Magnetization curves of an Ising model on the two-sublattice honeycomb lattice, with J₁, J₂ and J₃

The infinite two-sublattice honeycomb lattice consists of the integer points (x, y) with x − y ≡ 1 (type A) or 2 (type B) mod 3, with metric R² = x² + xy + y². Each site has a spin σ = ±1, and H = Σ J σᵢσⱼ, counting each pair once, with couplings labelled by symmetry class.

class | R² | example | pairs per site
1 | 1 | (1,0) to (0,1), A–B | 3/2
2 | 3 | (1,0) to (0,2), A–A | 3/2
3 | 4 | (1,0) to (−1,0), A–B | 3/2

Bound the least energy per site E₀ at each magnetization M from 0 to 1, for (J₁, J₂, J₃) = (3, 3, 2), (2, 2, −1), (4, 2, −1), (4, 3, −1) and (4, 1, −1).

With spatial averages M = ⟨σ⟩ and C = ⟨σᵢσⱼ⟩, the energy per site is E = (3/2)J₁C₁ + (3/2)J₂C₂ + (3/2)J₃C₃. An inequality that holds in every state of a small cluster can be averaged over all the cluster's symmetry images. That makes it a linear constraint on these moments in any configuration, periodic or not. Below, a, b, c, … are the values on a cluster's sites, in order, and brackets give the classes of their pairs. Coexisting domains of two structures attain the chord between their points (M, E). Kanamori's method proves a chord to be E₀ by writing E minus the chord as a sum of nonnegative terms. Overall M = (M_A + M_B)/2.

For (3, 3, 2), E = (9/2)C₁ + (9/2)C₂ + 3C₃. A search of periodic cells suggests these structures, with moments (M_A, M_B, C₁, C₂, C₃):
I: σ = +1 only at (1,0), (0,2), with periods (3,0), (0,3) (6-site √3×√3 cell); (1/3, −1, −1/3, −1/3, −1/3); M = −1/3, E = −4
II: σ = −1 only at (1,0), (0,2), with periods (3,0), (0,3) (6-site √3×√3 cell); (−1/3, 1, −1/3, −1/3, −1/3); M = 1/3, E = −4
III: σ = −1 only at (1,0), with periods (3,0), (0,3) (6-site √3×√3 cell); (1/3, 1, 1/3, −1/3, 1/3); M = 2/3, E = 1
IV: σ = +1 everywhere; (1, 1, 1, 1, 1); M = 1, E = 12

On the equilateral triangle a (1,0), b (−1,1), c (0,2) [types AAA; all pairs in class 2], ⟨(a+b+c)²⟩ = 3 + 6C₂ ≥ 1, as the sum is odd, so L₁ = 1 + 3C₂ ≥ 0.
On the right triangle a (0,−1), b (1,0), c (0,1) [types AAB; bc in class 1; ab in 2; ac in 3], (a+b+c)² ≥ 1 gives L₂ = 1 + C₁ + C₂ + C₃ ≥ 0.
On (1,0), (0,1), (0,2) [types ABA; ab, bc in 1; ac in 2], (a+b+c)² ≥ 1 gives L₃ = 1 + 2C₁ + C₂ ≥ 0.
Chord I–II is exact, as E + 4 = (1/4)L₁ + 3L₂ + (3/4)L₃ ≥ 0.
On (−1,0), (1,0) [types BA; in class 3], L₄ = ⟨(1−a)(1−b)⟩ = 1 − M_A − M_B + C₃ ≥ 0.
On (1,0), (0,1) [types AB; in class 1], L₅ = ⟨(1−a)(1−b)⟩ = 1 − M_A − M_B + C₁ ≥ 0.
Chord II–III is exact, as E − (15M − 9) = (3/2)L₁ + 3L₄ + (9/2)L₅ ≥ 0.
On (1,0), (0,2) [types AA; in class 2], L₆ = ⟨(1−a)(1−b)⟩ = 1 − 2M_A + C₂ ≥ 0.
Chord III–IV is exact, as E − (33M − 21) = 3L₄ + (9/2)L₅ + (9/2)L₆ + 9(1 − M_B) ≥ 0.

So in a field, with energy E − hM, M = 1/3 for 0 < h < 15, M = 2/3 for 15 < h < 33 and M = 1 for h > 33. A linear program at fixed M also bounds E₀, starting from the range that the one-site moments leave each term alone (Fréchet's inequalities). The table gives its bound at the M of II and III as larger clusters are admitted, and the worst gap there, relative to the 16/3 by which II beats a random arrangement with the same M, which has E = 4/3.

M | 1/3 | 2/3 | gap
each term alone (Fréchet) | −7 | 1 | 56%
plus L on ≤ 3 sites | −4 | 1 | 0

For (2, 2, −1), E = 3C₁ + 3C₂ − (3/2)C₃. The candidates are:
V: σ = −1 only where x + y ≡ 0 mod 2 (4-site cell); (0, 0, −1/3, −1/3, 1); M = 0, E = −7/2
VI: σ = −1 only at (1,0), (1,2), with periods (2,2), (−2,4) (8-site 2×2 cell); (1/2, 1/2, 0, 0, 1); M = 1/2, E = −3/2
III: M = 2/3, E = −1/2
IV: M = 1, E = 9/2

On the sites of L₄, L₇ = ⟨(1−a)(1+b)⟩ = 1 + M_A − M_B − C₃ ≥ 0.
On the centred triangle a (1,0), b (−1,1), c (0,1), d (0,2) [types AABA; ac, bc, cd in 1; ab, ad, bd in 2], ⟨(a+b+c+d−1)²⟩ = 5 − 6M_A − 2M_B + 6C₁ + 6C₂ ≥ 1, so L₈ = 2 − 3M_A − M_B + 3C₁ + 3C₂ ≥ 0.
Chord V–VI is exact, as E − (4M − 7/2) = L₇ + L₈ + (1/2)(1 − C₃) ≥ 0.
Chord VI–III is exact, as E − (6M − 9/2) = (3/4)L₅ + (3/4)L₆ + (3/2)L₇ + (3/4)L₈ ≥ 0.
Chord III–IV is exact, as E − (15M − 21/2) = 3L₅ + 3L₆ + (3/2)L₇ + 3(1 − M_B) ≥ 0.
So M = 0 for 0 < h < 4, M = 1/2 for 4 < h < 6, M = 2/3 for 6 < h < 15 and M = 1 for h > 15.

For (4, 2, −1), E = 6C₁ + 3C₂ − (3/2)C₃. The candidates are:
V: M = 0, E = −9/2
VII: σ = −1 only where 4x − y ≡ 1, 4, 7, 14, 16 mod 21 (14-site √7×√7 cell); (−1/7, 5/7, −3/7, −1/7, 1/7); M = 2/7, E = −45/14
VI: M = 1/2, E = −3/2
III: M = 2/3, E = 1/2
IV: M = 1, E = 15/2

On a (1,−1), b (−1,0), c (1,0), d (2,0), e (0,1) [types BBABB], add these lines, whose means follow the arrows:
  −2c → −2M_A
  −2(a + d + e) → −6M_B
  5(ac + ce) + 2cd → 12C₁
  −6bc → −6C₃
  2(ad + ae + de) − 3(ab + be) → 0, in a further class 2′, with R² = 3
Over 2⁵ states the least sum is −10, so L₉ = 5 − M_A − 3M_B + 6C₁ − 3C₃ ≥ 0.
Chord V–VII is exact, as E − ((9/2)M − 9/2) = (3/4)L₃ + (3/8)L₇ + (3/4)L₈ + (3/8)L₉ ≥ 0.
Chord VII–VI is exact, as E − (8M − 11/2) = (3/2)L₅ + (3/4)L₇ + L₈ + (1/4)L₉ ≥ 0.
Chord VI–III is exact, as E − (12M − 15/2) = (15/4)L₅ + (3/4)L₆ + (3/2)L₇ + (3/4)L₈ ≥ 0.
Chord III–IV is exact, as E − (21M − 27/2) = 6L₅ + 3L₆ + (3/2)L₇ + 3(1 − M_B) ≥ 0.
So M = 0 for 0 < h < 9/2, M = 2/7 for 9/2 < h < 8, M = 1/2 for 8 < h < 12, M = 2/3 for 12 < h < 21 and M = 1 for h > 21. At M = 0 the linear program's bound, with Fréchet's inequalities always kept, drops from −9/2 to −49/10 without L₃. No other single L matters there.

For (4, 3, −1), E = 6C₁ + (9/2)C₂ − (3/2)C₃. The candidates are:
V: M = 0, E = −5
VII: M = 2/7, E = −24/7
III: M = 2/3, E = 0
IV: M = 1, E = 9

Chord V–VII is exact, as E − ((11/2)M − 5) = (3/4)L₃ + (9/8)L₇ + (5/4)L₈ + (1/8)L₉ ≥ 0.
Chord VII–III is exact, as E − (9M − 6) = (3/2)L₅ + (3/2)L₇ + (3/2)L₈ ≥ 0.
Chord III–IV is exact, as E − (27M − 18) = 6L₅ + (9/2)L₆ + (3/2)L₇ + 6(1 − M_B) ≥ 0.
So M = 0 for 0 < h < 11/2, M = 2/7 for 11/2 < h < 9, M = 2/3 for 9 < h < 27 and M = 1 for h > 27. At M = 0 the linear program's bound drops from −5 to −16/3 without L₃. No other single L matters there.

For (4, 1, −1), E = 6C₁ + (3/2)C₂ − (3/2)C₃. The candidates are:
V: M = 0, E = −4
VIII: σ = −1 only at (0,−1), (3,−1), (1,0), (−1,1), (3,1), (1,2), (2,3), (4,3), (−1,4), with periods (6,0), (0,6) (24-site 2√3×2√3 cell); (0, 1/2, −1/2, 0, 1/6); M = 1/4, E = −13/4
VI: M = 1/2, E = −3/2
IV: M = 1, E = 6

On (1,−3), (−2,0), (1,0) [types AAA; all pairs in a further class 5, with R² = 9], (a+b+c)² ≥ 1 gives 1 + 3C₅ ≥ 0. On a (0,−1), b (1,0), c (−1,1), d (0,1), e (0,2) [types AAABA; bd, cd, de in 1; ab, ac, bc, be, ce in 2; ad in 3; ae in 5], ⟨(b+c+2d+e−a−1)²⟩ = 9 − 4M_A − 4M_B + 12C₁ + 2C₂ − 4C₃ − 2C₅ ≥ 1, so 4 − 2M_A − 2M_B + 6C₁ + C₂ − 2C₃ − C₅ ≥ 0. Adding these two with weights 1 and 3 cancels C₅ and leaves L₁₀ = 13 − 6M_A − 6M_B + 18C₁ + 3C₂ − 6C₃ ≥ 0.
Chord V–VIII is exact, as E − (3M − 4) = (3/4)L₃ + (1/4)L₁₀ ≥ 0.
Chord VIII–VI is exact, as E − (7M − 5) = (3/2)L₅ + (1/2)L₈ + (1/2)L₉ ≥ 0.
Chord VI–IV is exact, as E − (15M − 9) = 6L₅ + (3/2)L₆ + (3/2)L₇ ≥ 0.
So M = 0 for 0 < h < 3, M = 1/4 for 3 < h < 7, M = 1/2 for 7 < h < 15 and M = 1 for h > 15. At M = 0 the linear program's bound drops from −4 to −103/23 without L₃ and −9/2 without L₁₀. No other single L matters there.

The searches whose results were kept took 0.1 s, with candidate clusters and inequalities already listed.